Exactly solvable pieces for the spin-1 Heisenberg model on a four-coordinated hexagonal net, J = (1/2, 1, 1)

Spins 1 sit on an infinite four-coordinated hexagonal net. Its 3D cell has six sites (A1 to A6), and A2(−1,0,0) is A2 shifted by (−1,0,0) cells. Each cell's twelve bonds form three symmetry classes:
class 1, J₁ = 1/2: A1–A2, A3–A5, A4–A6 (making dimers)
class 2, J₂ = 1: A1–A2(−1,0,0), A3–A5(0,1,0), A4–A6(1,1,0) (making dimers)
class 3, J₃ = 1: A1–A3, A1–A6(0,0,−1), A2–A4(0,0,−1), A2–A5, A3–A4, A5–A6 (making chains)
H = Σ J Sᵢ·Sⱼ counts each bond once, with ħ = 1. Bound the ground-state energy per site, e.

Decimal bounds are rounded outwards (lower ones down, upper ones up). Gaps and percentages come from the printed numbers.

Let cₖ be the mean of ⟨S·S⟩ over class k. The classes have 1/2, 1/2 and 1 bonds per site, so e = (1/4)c₁ + (1/2)c₂ + c₃. An operator inequality on a small piece, averaged over its symmetry copies, constrains c₁, c₂ and c₃ in any state. Minimizing e under such constraints gives a lower bound. A piece's sites are numbered as listed, and a sum of spins shares its letter with its quantum number.

Single bonds allow −2 ≤ c₁, c₂, c₃ ≤ 1, so e ≥ −7/2, with the optimum c = (−2, −2, −2).

Stars.
(a) On the three-arm star {A1, A3, A2(−1,0,0), A6(0,0,−1)}, K = S₂+S₃+S₄ and T = S₁+K give S₁·K = (1/2)T(T+1) − (1/2)K(K+1) − 1, with minimum −4 at (K, T) = (3, 2) (next −3 at (2, 1), then −2 at (1, 0)). Its bonds 1–3 (class 2) and 1–2, 1–4 (class 3) give c₂ + 2c₃ ≥ −4, which the last optimum's −6 violates.
(b) On the four-arm star {A1, A2, A3, A2(−1,0,0), A6(0,0,−1)}, K = S₂+S₃+S₄+S₅ and T = S₁+K give S₁·K = (1/2)T(T+1) − (1/2)K(K+1) − 1, with minimum −5 at (K, T) = (4, 3) (next −4 at (3, 2), then −3 at (2, 1)). Its bonds 1–2 (class 1), 1–4 (class 2) and 1–3, 1–5 (class 3) give c₁ + c₂ + 2c₃ ≥ −5, which the last optimum's −8 violates.
By (a) and (b), e = (1/4)(c₂ + 2c₃) + (1/4)(c₁ + c₂ + 2c₃) ≥ −1 − 5/4 = −9/4, now at c = (−1, −2, −1).

Complete multipartite pieces.
(c) On the square {A1, A5, A2, A3} (opposite corners first), K = S₁+S₂, L = S₃+S₄ and T = K+L give K·L = (1/2)T(T+1) − (1/2)L(L+1) − (1/2)K(K+1), with minimum −6 at (K, L, T) = (2, 2, 0) (next −5 at (2, 2, 1)). Its bonds 1–3, 2–4 (class 1) and 1–4, 2–3 (class 3) give 2c₁ + 2c₃ ≥ −6, which the last optimum's −4 satisfies.
They gain nothing, as c = (−1, −2, −1) still satisfies the one inequality kept for these pieces.

Trial states give upper bounds.
Put A2, A3 and A6 down and A1, A4 and A5 up in every cell. Then 3 of 3, 3 of 3 and 6 of 6 bonds are antiparallel, so c = (−1, −1, −1) and e ≤ −7/4 = −1.75.
On each antiparallel bond of class 2 or 3, with i up and j down, now apply exp(−2iθ SˣᵢSʸⱼ), and write s = sin θ, u = cos θ. These gates commute, and a partner of spin S shortens a site's mean spin by u^(2S). Summing 2S over a site's partners gives m = 6. With g = uᵐ⁻¹, a gated bond's ⟨S·S⟩ is multiplied by gᵢgⱼ + s(gᵢ + gⱼ), and any other's by u^(2S) for each partner that its ends don't share:
  c₁ = −u¹²
  c₂ = −u¹⁰ − 2su⁵
  c₃ = −u¹⁰ − 2su⁵
At s = 0.15, c ≈ (−0.87237, −1.17586, −1.17586) and e ≤ −1.9818.

Each row keeps the pieces above it, except in the last column. Gaps run from the exact fractions above to the −1.9818 of the gated state, relative to its magnitude.
pieces added | inequalities kept for these pieces (the strongest for each left side) | e ≥ | gap | e ≥ from these and single bonds
single bonds | 6 | −3.5000 | 77% | −3.5000
stars | 8 | −2.2500 | 14% | −2.2500
complete multipartite pieces | 1 | −2.2500 | 14% | −3.2500
The last column also rests on:
  for complete multipartite pieces, e = (1/2)c₂ + (3/4)c₃ + (1/8)(2c₁ + 2c₃) ≥ −1 − 3/2 − 3/4 = −13/4
Of the inequalities kept in all rows together, six aren't printed above, as no bound in the table needs them.

So −2.2500 ≤ e ≤ −1.9818. The gated state leaves slack 0.4724 in (a) and 0.6001 in (b). Multiplied by 1/4 and 1/4, that is 44% and 56% of the gap of 0.2682. With e ≤ −1.9818, the inequalities above force c₁ ≤ 0.073; c₂ ≤ 0.537; c₃ ≤ −0.481.

Varying J₃ alone also uses:
  2c₃ ≥ −3, from equal weights on the two-arm star {A1, A3, A6(0,0,−1)}
  c₁ + c₂ ≥ −3, from equal weights on the two-arm star {A1, A2, A2(−1,0,0)}
The bound is then a broken line:
J₃ | optimal c | e ≥
0 to 1 | (−1, −2, −1) | −5/4 − J₃
1 to 2 | (−1, −1, −3/2) | −3/4 − (3/2)J₃